Closed-walk bounds for the Γ-matrix Kitaev model on the ruby lattice with centred squares, K = (3, 1, 1)

Eight-level systems, each with seven anticommuting Hermitian matrices Γ that square to 1, sit on the infinite ruby lattice with centred squares. Its 2D cell has nine sites (A1 to A6, B1 to B3), and A4(0,1) is A4 shifted by (0,1) cells. Each cell's 24 bonds form three symmetry classes:
class 1, K₁ = 3: A1–A3, A1–A5, A2–A4, A2–A6, A3–A5, A4–A6 (making triangles)
class 2, K₂ = 1: A1–A2, A1–A4(0,1), A2–A3(−1,0), A3–A6(0,1), A4–A5(−1,0), A5–A6 (making hexagons)
class 3, K₃ = 1: A1–B1, A1–B2, A2–B1, A2–B3(−1,0), A3–B2, A3–B3, A4–B2(0,−1), A4–B3(−1,0), A5–B1, A5–B3, A6–B1, A6–B2(0,−1) (spokes, making a connected net)
A site uses a different Γ for each of its bonds in H = Σ K ΓᵢΓⱼ. Bound the ground-state energy per site, e, without assuming a flux sector.

Bounds are rounded outwards (lower ones down, upper ones up). Gaps come from the printed bounds.

Kitaev's mapping turns H into free Majorana fermions with conserved bond signs uᵢⱼ = −uⱼᵢ = ±1. For the best signs, e = −⟨|ε|⟩/2, averaged over the eigenvalues ε of Mᵢⱼ = iKuᵢⱼ. Row sums show |ε| ≤ 10. The moments μₙ = ⟨εⁿ⟩ count closed walks, and odd loops cancel against their reverses. Let w₁, w₂, w₃ be the mean product of iu around these loops, from −1 (π flux) to 1:
w₁: A1–A3–A5–B1, six squares a cell
w₂: A1–A5–A6–B1, twelve squares a cell
w₃: A1–A2–A6–A5, three squares a cell
With ΣK² = 22 at A1 and 4 at B1,
  μ₂ = 16
  μ₄ = 544 + 48w₁ + 32w₂ + 24w₃
  μ₆ = 20604 + 2952w₁ + 2736w₂ + 2448w₃ + 1072v
where −1 ≤ v ≤ 1 averages the 60 further loops a cell that 6 steps can trace.

Cauchy–Schwarz gives e ≥ −√μ₂/2 ≥ −2.0000. An even polynomial that touches t = |ε| from above at 5/2 and 6 uses more:
  314100 + 76981t² − 1592t⁴ + 16t⁶ − 294780t = (2t − 5)²(t − 6)²(349 + 68t + 4t²) ≥ 0.
Averaging gives 294780⟨|ε|⟩ ≤ 1009412 − 29184w₁ − 7168w₂ + 960w₃ + 17152v, which is at most 1063876, at w₁ = −1, w₂ = −1, w₃ = 1 and v = 1. So e ≥ −265969/147390 > −1.8046.

For a trial sector, take u = 1 along each bond as listed, but −1 on A1–A5, A2–A6, A4–A6, A1–A4(0,1), A4–B3(−1,0), A6–B1, A2(0,1)–A6(0,1), A1(0,1)–A2(0,1), A3(0,1)–B2(0,1) and A3(0,1)–B3(0,1), repeated by (1,0) and (1,−2). Then w₁ = −1, w₂ = −2/3 and w₃ = 1/3, and this sector has μ₄ = 1448/3 and μ₆ = 50092/3. Hölder's inequality gives e ≤ −√(μ₂³/μ₄)/2 ≤ −1.4565, and polynomials under |ε| of degree 8 and 60 give −1.5947 and −1.6891. An uncertified band sum is −1.6931.

Any even polynomial above |ε| on [0, 10] bounds e from below once every loop is given its worst flux. A linear program picks one of each degree, and Sturm's theorem checks it. An entry keeps the bound of an earlier polynomial, of the same or a lower degree, where that is higher. The last two columns describe the uncertified optimum, and like the gap they use the loop relations.
degree | loop types | e ≥ | with loop relations | relative gap to −1.6891 | touches at t | w₁, w₂, w₃
2 | 0 | −2.0000 | −2.0000 | 18% | 4.0 | –
4 | 3 | −1.9380 | −1.9264 | 14% | 3.7, 10.0 | −1, 0, −1
6 | 11 | −1.8030 | −1.7763 | 5.2% | 2.2, 6.1 | −1, −1, 1
8 | 59 | −1.8008 | −1.7673 | 4.6% | 2.1, 6.0, 10.0 | −1, −1, 1
10 | 337 | −1.7990 | −1.7414 | 3.1% | 1.7, 4.7, 6.5 | −1, −1, 1
Two loops of type 2 merge into one of type 3, whose sign is their product. That relation requires −2w₂ − w₃ ≤ 1. Without the relations, the optimum at degree 4 has w₂ = −1 and w₃ = −1, which makes the left side 3.

The best lower bound is the table's entry for degree 10 with loop relations, from a separate polynomial that isn't printed. So −1.7414 ≤ e ≤ −1.6891. At degree 10 with the loop relations, w₁ ≥ −0.08 would force e ≥ −1.6889, so over 54% of those squares have π flux; and w₂ ≥ 0.62 would force e ≥ −1.6890, so over 19% of those squares have π flux. The 0.0523 between the bounds is too wide for this energy argument to fix the sign of w₂ or w₃.